Band minimum with Raman-type spin–orbit coupling, in a hexagonal lattice with plane group p31m

A spin-½ particle in the infinite plane has H = p² + p₁σy + 0.6 σz + V, where p₁ and p₂ are the components of −i∇ along ∇x and across it (on the side of ∇y), and

V = −0.8 C₁ + 0.4 C₂ − 0.4 C₃
C₁ = cos x + cos y + cos(x − y)
C₂ = sin(2x − y) − sin(x − 2y) − sin(x + y)
C₃ = cos 3x + cos 3y + cos(3x − 3y)

The coordinates are the phases bᵢ·r of the cell's reciprocal basis, so ∇² = ∂x² + ∂x∂y + ∂y², with energies in units of ħ²b₁²/2m. Reciprocal vectors G = (h, j) have integer entries, and |G|² = h² + hj + j². Bound its least energy E₁ over all Bloch vectors. Γ is the point k = 0.

Bounds are rounded outwards (lower ones down, upper ones up), and squared distances are rounded up. Percentages come from the printed numbers.

Term by term V ≥ −(0.8×3 + 0.4×3 + 0.4×3) = −4.8, and subdividing the cell proves V ≥ v = −3.61. First bound E₀, the least energy of p² + V, whose eigenfunction is positive and so fully symmetric.

function | t = p² | mean square
f₁ = 1 | 0 | 1
f₂ = cos x + cos y + cos(x − y) | 1 | 3/2
f₃ = cos(2x − y) + cos(x − 2y) + cos(x + y) | 3 | 3/2
f₄ = sin(2x − y) − sin(x − 2y) − sin(x + y) | 3 | 3/2
f₅ = cos 2x + cos 2y + cos(2x − 2y) | 4 | 3/2
f₆ = cos(3x − 2y) + cos(3x − y) + cos(2x − 3y) + cos(2x + y) + cos(x − 3y) + cos(x + 2y) | 7 | 3
f₇ = sin(3x − 2y) + sin(3x − y) − sin(2x − 3y) − sin(2x + y) − sin(x − 3y) − sin(x + 2y) | 7 | 3
f₈ = cos 3x + cos 3y + cos(3x − 3y) | 9 | 3/2
f₉ = cos(4x − 3y) + cos(4x − y) + cos(3x − 4y) + cos(3x + y) + cos(x − 4y) + cos(x + 3y) | 13 | 3
f₁₀ = cos 4x + cos 4y + cos(4x − 4y) | 16 | 3/2

C₁f₁ = f₂
C₂f₁ = f₄
C₃f₁ = f₈
Vf₁ = −0.8 f₂ + 0.4 f₄ − 0.4 f₈
C₁f₂ = (3/2) f₁ + f₂ + f₃ + (1/2) f₅
C₂f₂ = (1/2) f₇
C₃f₂ = (1/2) f₅ + (1/2) f₆ + (1/2) f₉ + (1/2) f₁₀
Vf₂ = −1.2 f₁ − 0.8 f₂ − 0.8 f₃ − 0.6 f₅ − 0.2 f₆ + 0.2 f₇ − 0.2 f₉ − 0.2 f₁₀

Orthogonal to f₁ and f₂, p² + V ≥ t + v ≥ 3 − 3.61 = −0.61. So E = −1.521 is a lower bound if the Schur complement of p² + V − E on f₁ and f₂ is nonnegative. Each other function lowers that by at most the product of its couplings over t + v − E, which leaves [[a, b], [b, c]], with
a = 1.521 − 0.24/0.911 − 0.24/6.911 ≥ 1.2228
c = 2.5815 − 0.96/0.911 − 0.54/1.911 − 0.24/4.911 − 0.12/10.911 − 0.06/13.911 ≥ 1.1809
b = −1.2
As a > 0 and ac ≥ b², E₀ ≥ −1.521. From above, f₁ + u f₂ has energy (−2.4 u + 0.3 u²)/(1 + 1.5 u²), and u = 0.74 gives E₀ ≤ −0.884. More functions give −1.1034 ≤ E₀ ≤ −1.1033.

Without V the least energy is min [p² − √(p² + 0.36)] = −0.6, so E₁ ≥ −4.210. Multiplying the minimizing spinor plane wave by that eigenfunction gives E₁ ≤ E₀ − 0.6 ≤ −1.703. Completing squares, H = (p₁ + 0.5σy)² + p₂² − 0.25 + 0.6σz + V. A gauge field, even a matrix one, can't bring the kinetic energy below that of the spinor's modulus, so this diamagnetic inequality gives E₁ ≥ E₀ − 0.25 − 0.6 ≥ −1.954. Or give a share s of p² to the spin terms and the rest to V, and add the two parts' least energies. These rows include the best of s = 0.1, 0.2, …, 0.9:

s | spin part ≥ | lattice part ≥ | E₁ ≥
0.2 | −1.322 | −1.263 | −2.585
0.4 | −0.769 | −1.467 | −2.236
0.6 | −0.633 | −1.746 | −2.379

V's symmetries that keep the two axes, with the spin turned to match and time reversed for each reflection, leave 1/2 of the zone, a polygon with corners M = (1/2, 0), M′ = (−1/2, 0), K = (1/3, 1/3), K′ = (−1/3, 2/3) and K′′ = (−2/3, 1/3). Keep 218 spinor waves, and use H ≥ p² − |p| − 4.21 on the rest, with |p| ≥ |G| − max |k|, in a Schur complement at energy 0.4, to get a lower matrix. Cut the domain into cells, and let μ be the lower matrix's least eigenvalue at k, which is at most the lowest band there. For any point c, μ − |k − c|² is concave in k, so its least value at the corners bounds the whole cell. With rounded entries, eight triangles give E₁ ≥ −1.932:

corners | μ there | c | squared distance to c | least difference
(−1/12, 1/6), M′, K′′ | −1.839, −1.841, −1.838 | (−0.35, 0.16) | 0.073, 0.073, 0.076 | −1.914
(−1/12, 1/6), K′, K′′ | −1.839, −1.838, −1.838 | (−0.42, 0.42) | 0.093, 0.090, 0.090 | −1.932
(0, 0), M′, (−1/12, 1/6) | −1.839, −1.841, −1.839 | (−0.29, 0.08) | 0.068, 0.068, 0.069 | −1.909
(1/12, 1/3), K′, (−1/12, 1/6) | −1.837, −1.838, −1.839 | (−0.17, 0.42) | 0.050, 0.048, 0.050 | −1.889
(1/12, 1/3), K, K′ | −1.837, −1.838, −1.838 | (0, 0.5) | 0.021, 0.084, 0.084 | −1.922
M, (0, 0), (−1/12, 1/6) | −1.841, −1.839, −1.839 | (0.21, 0.08) | 0.068, 0.068, 0.069 | −1.909
M, (1/12, 1/3), (−1/12, 1/6) | −1.841, −1.837, −1.839 | (0.21, 0.08) | 0.068, 0.049, 0.069 | −1.909
M, K, (1/12, 1/3) | −1.841, −1.838, −1.837 | (0.3, 0.16) | 0.034, 0.037, 0.040 | −1.877

Ritz's value at M gives E₁ ≤ −1.84063. The slack is the distance to the best upper bound, as a share of E₀ − E₁ ≈ 0.737. Now bisect the worst cell repeatedly, each half keeping its parent's bound if that is better. Here the corner values and distances aren't rounded.

method | E₁ ≥ | slack | time
diamagnetic | −1.954 | 15% | –
sharing, s = 0.4 | −2.236 | 54% | –
three triangles | −2.110 | 37% | 0.2 s
eight triangles | −1.928 | 12% | 0.6 s
30 triangles | −1.860 | 2.6% | 2.5 s
120 triangles | −1.8443 | 0.50% | 10 s
500 triangles | −1.84076 | 0.018% | 41 s

So −1.84076 ≤ E₁ ≤ −1.84063. At Γ the band is at least −1.8390, so the minimum isn't there. The spin terms gain between 1.22 and 1.23 times what they do without V. At other couplings:

spin–orbit terms times | E₀ − E₁ | without V | a near-best k
0.5 | [0.631, 0.633] | 0.600 | (0, 0)
1 | [0.737, 0.738] | 0.600 | (0.50, 0)
1.5 | [0.936, 0.940] | 0.723 | (0.50, 0)